Temple and Schur bounds for Fe₃ as a triangle

Site 1 is Fe²⁺ (s = 2); sites 2, 3 are Fe³⁺ (s = 5/2). H = Σ J Sᵢ·Sⱼ over 3 bonds (model values, cm⁻¹):
J = 50 on 2–3
J = 20 on 1–3
J = 18 on 1–2
Bound E(S), the lowest energy of total spin S, and find the ground state's spin.

Bounds are rounded outwards (lower ones down, upper ones up), and the terms of Schur's sum are rounded up. Errors and differences come from the printed numbers.

With S(…) summing spins, H is H₀ = 50 S₂·S₃ + 18 S₁·S(2,3) plus V = 2 S₁·S₃. If S(2,3) has spin a, H₀ has Kambe's levels ε = 16 a(a+1) + 9 S(S+1) − 491.5. Also 2 S₁·S₃ ≥ −2×2×(5/2 + 1) = −14.

By Weyl, a sector's nth level is at least its nth ε − 14; ρ is this bound for n = 2. Its first Kambe state has ⟨H⟩ = η ≥ E, where each bond of V adds J × projection factors × the dot product of the groups it joins. V's squared elements w to other states follow from 6j symbols, and only nonzero ones are listed. Temple gives E ≥ η − Σw/(ρ − η) if η < ρ. The Schur complement gives E ≥ L if L < ρ and Σ w/(ε − 14 − L) ≤ η − L.

S = 1, 3 multiplets: a = 1 at ε = −441.5, 2 at −377.5, 3 at −281.5.
  η = −441.5 + 2×(1/2)×(−3) = −444.5, and ρ = −391.5.
  To a = 2 at −377.5: w = 2²×24/5 = 19.2
  Temple: E ≥ −444.5 − 19.2/53 ≥ −444.863.
  Schur: L = −444.86 works, as 19.2/53.36 ≤ 0.359821 ≤ 0.36.

S = 2, 5 multiplets: a = 0 at ε = −437.5, 1 at −405.5, 2 at −341.5, 3 at −245.5, …
  η = −437.5 + 0 = −437.5, and ρ = −419.5.
  To a = 1 at −405.5: w = 2²×35/2 = 70
  Temple: E ≥ −437.5 − 70/18 ≥ −441.389.
  Schur: L = −440.789 works, as 70/21.289 ≤ 3.2881 ≤ 3.289.

Diagonalization certifies −444.80849 ≤ E(1) ≤ −444.80848. Errors from that upper end, relative to η − E ≈ −444.5 + 444.80848 = 0.30848, with Schur and Ritz keeping the lowest Kambe states exactly:
  Weyl: ≥ −455.5 (3466%)
  Temple: ≥ −444.863 (18%)
  1 state: ≥ −444.86 (17%), ≤ −444.5 (100%)
  2 states: ≥ −444.80851 (<0.01%), ≤ −444.80814 (0.11%)
With the true second level, about −382.3077, in place of ρ, Temple's formula would give −444.5 − 19.2/62.1923 ≈ −444.80872, an error of 0.078%.

For other spins Weyl gives E(0) ≥ −409.5 from a = 2, E(3) ≥ −365.5 from a = 1, E(4) ≥ −229.5 from a = 2, and no less for the rest. So S = 1 is lowest, by between −440.789 + 444.80848 = 4.01948 and −437.5 + 444.80849 = 7.30849 cm⁻¹.